Order of two Bloch levels at M in a hexagonal lattice with space group P6/mmm

A particle in the infinite continuum has H = −∇² + V, with

V = −0.1 C₁ + 0.05 C₂
C₁ = cos z
C₂ = [cos x + cos y + cos(x − y)] cos z

The coordinates are the phases bᵢ·r of the cell's reciprocal basis, so ∇² = ∂x² + ∂x∂y + ∂y² + 0.5∂z², with energies in units of ħ²b₁²/2m. Reciprocal vectors G = (h, j, l) have integer entries, and |G|² = h² + hj + j² + 0.5l².

At Bloch vector k = (1/2, 0, 0), sector A is even under (x, y, z) → (−x, −x + y, z), (x, y, −z) and (x, x − y, z). Sector B is even under (x, x − y, z), and odd under (−x, −x + y, z) and (−x, −x + y, −z). Bound their lowest levels, E_A and E_B, and Δ = E_B − E_A.

Bounds are rounded outwards (lower ones down, upper ones up). Percentages, and bounds on Δ for this V, come from the printed numbers.

Term by term V ≥ −(0.1×1 + 0.05×3) = −0.25, and subdividing the cell proves V ≥ v = −0.176.

Sector A has symmetrized waves of kinetic energy 0.25, 0.75, 0.75, …, of which twelve are needed.

function | kinetic energy t | mean square
f₁ = cos(x/2) | 0.25 | 1/2
f₂ = cos(x/2) cos z | 0.75 | 1/4
f₃ = cos(x/2 − y) | 0.75 | 1/2
f₄ = cos(x/2 − y) cos z | 1.25 | 1/4
f₅ = cos(3x/2 − y) + cos(x/2 + y) | 1.75 | 1
f₆ = cos(3x/2) | 2.25 | 1/2
f₇ = cos(3x/2 − y) cos z + cos(x/2 + y) cos z | 2.25 | 1/2
f₈ = cos(x/2) cos 2z | 2.25 | 1/4
f₉ = cos(3x/2) cos z | 2.75 | 1/4
f₁₀ = cos(x/2 − y) cos 2z | 2.75 | 1/4
f₁₁ = cos(3x/2 − y) cos 2z + cos(x/2 + y) cos 2z | 3.75 | 1/2
f₁₂ = cos(3x/2) cos 2z | 4.25 | 1/4

C₁f₁ = f₂
C₂f₁ = (1/2) f₂ + f₄ + (1/2) f₇ + (1/2) f₉
Vf₁ = −0.075 f₂ + 0.05 f₄ + 0.025 f₇ + 0.025 f₉
C₁f₂ = (1/2) f₁ + (1/2) f₈
C₂f₂ = (1/4) f₁ + (1/2) f₃ + (1/4) f₅ + (1/4) f₆ + (1/4) f₈ + (1/2) f₁₀ + (1/4) f₁₁ + (1/4) f₁₂
Vf₂ = −0.0375 f₁ + 0.025 f₃ + 0.0125 f₅ + 0.0125 f₆ − 0.0375 f₈ + 0.025 f₁₀ + 0.0125 f₁₁ + 0.0125 f₁₂

So f₁ has energy θ = 0.25, and squared couplings (after normalization) w₂ = 0.075²/2 = 0.0028125, w₄ = 0.05²/2 = 0.00125, w₇ = 0.025² = 0.000625 and w₉ = 0.025²/2 = 0.0003125. Orthogonal to f₁ and f₂, H ≥ t + v ≥ 0.75 − 0.176 = 0.574. So E = 0.2424 is a lower bound if the Schur complement of H − E on f₁ and f₂ is nonnegative. Each other function lowers that by at most the product of its couplings over t + v − E, which leaves 1/2 × [[a, b], [b, c]], with
a = 0.0076 − 0.00125/0.8316 − 0.000625/1.8316 − 0.0003125/2.3316 ≥ 0.00562
c = 0.2538 − 0.000625/0.3316 − 0.0003125/1.3316 − (11/12800)/1.8316 − 0.0003125/2.3316 − (1/6400)/3.3316 − (1/12800)/3.8316 ≥ 0.25101
b = −0.0375
As a > 0 and ac ≥ b², E_A ≥ 0.2424. From above, f₁ + u f₂ has energy (0.25 − 0.075 u + 0.375 u²)/(1 + 0.5 u²), and u = 0.15 gives E_A ≤ 0.2445.

Sector B starts at t = 0.25, 0.75, 1.75, …, of which nine are needed.

function | t | mean square
g₁ = sin(x/2) | 0.25 | 1/2
g₂ = sin(x/2) cos z | 0.75 | 1/4
g₃ = sin(3x/2 − y) + sin(x/2 + y) | 1.75 | 1
g₄ = sin(3x/2) | 2.25 | 1/2
g₅ = sin(3x/2 − y) cos z + sin(x/2 + y) cos z | 2.25 | 1/2
g₆ = sin(x/2) cos 2z | 2.25 | 1/4
g₇ = sin(3x/2) cos z | 2.75 | 1/4
g₈ = sin(3x/2 − y) cos 2z + sin(x/2 + y) cos 2z | 3.75 | 1/2
g₉ = sin(3x/2) cos 2z | 4.25 | 1/4

C₁g₁ = g₂
C₂g₁ = −(1/2) g₂ + (1/2) g₅ + (1/2) g₇
Vg₁ = −0.125 g₂ + 0.025 g₅ + 0.025 g₇
C₁g₂ = (1/2) g₁ + (1/2) g₆
C₂g₂ = −(1/4) g₁ + (1/4) g₃ + (1/4) g₄ − (1/4) g₆ + (1/4) g₈ + (1/4) g₉
Vg₂ = −0.0625 g₁ + 0.0125 g₃ + 0.0125 g₄ − 0.0625 g₆ + 0.0125 g₈ + 0.0125 g₉

Here θ = 0.25, and w₂ = 0.125²/2 = 0.0078125, w₅ = 0.025² = 0.000625 and w₇ = 0.025²/2 = 0.0003125. Keeping g₁ and g₂, with E = 0.2342 below 1.75 − 0.176:
a = 0.0158 − 0.000625/1.8398 − 0.0003125/2.3398 ≥ 0.01532
c = 0.2579 − 0.0003125/1.3398 − (27/12800)/1.8398 − (1/6400)/3.3398 − (1/12800)/3.8398 ≥ 0.25645
b = −0.0625
As a > 0 and ac ≥ b², E_B ≥ 0.2342. From above, g₁ + u g₂ has energy (0.25 − 0.125 u + 0.375 u²)/(1 + 0.5 u²), and u = 0.24 gives E_B ≤ 0.2349.

So far −0.0103 ≤ Δ ≤ −0.0075, which already puts B lower. Now let P project on a sector's n functions of least kinetic energy, listed above or not. Ritz's upper bound ignores the rest. Schur's lower bound keeps the couplings to them, but lowers V to −0.176 among them. Aronszajn's lowers W = V + 0.176 ≥ 0 to WP(PWP)⁻¹PW, and also bounds the second level, which Temple's inequality needs.

sector | n | Ritz (upper) | Schur | Aronszajn | Temple | (upper − best lower)/splitting | time
A | 1 | 0.2500 | 0.2396 | 0.2401 | 0.2345 | 119% | 5 ms
A | 3 | 0.2445 | 0.2423 | 0.2424 | 0.2396 | 25% | 5 ms
A | 8 | 0.24282 | 0.24267 | 0.24267 | 0.24210 | 1.8% | 5 ms
A | 20 | 0.24268190 | 0.24268187 | 0.24268187 | 0.24268161 | 0.00036% | 6 ms
B | 1 | 0.250 | 0.227 | 0.229 | 0.227 | 251% | 5 ms
B | 3 | 0.23483 | 0.23428 | 0.23429 | 0.23282 | 6.5% | 5 ms
B | 7 | 0.2343332 | 0.2343280 | 0.2343281 | 0.2342993 | 0.061% | 5 ms
B | 16 | 0.23432835 | 0.23432832 | 0.23432832 | 0.23432805 | 0.00036% | 6 ms

Hence −0.00835358 ≤ Δ ≤ −0.00835352, and B is lower. Among all the levels at this k (uncertified), E_A is band 2 and E_B is band 1.

First-order perturbation theory gives Δ = 0, missing the splitting. Second order gives 0.25 − 0.0028125/0.5 − 0.00125/1 − 0.000625/2 − 0.0003125/2.5 ≈ 0.2426875 for A, which is provably too high, by about 0.067% of |Δ|. For B it gives 0.25 − 0.0078125/0.5 − 0.000625/2 − 0.0003125/2.5 ≈ 0.2339375, which is provably too low, by about 4.7% of |Δ|.

By Hellmann–Feynman, ⟨C⟩ is a level's slope in that term's amplitude. Every term has mean 0 in f₁ and g₁. The means in the converged states are uncertified, and the last column is proved.

term | mean in state A | in state B | Δ without the term
C₁ | 0.15 | 0.24 | [0.00125, 0.00126]
C₂ | 0.004 | −0.14 | [−0.000001, 0.000001]

Removing C₁ reverses the order.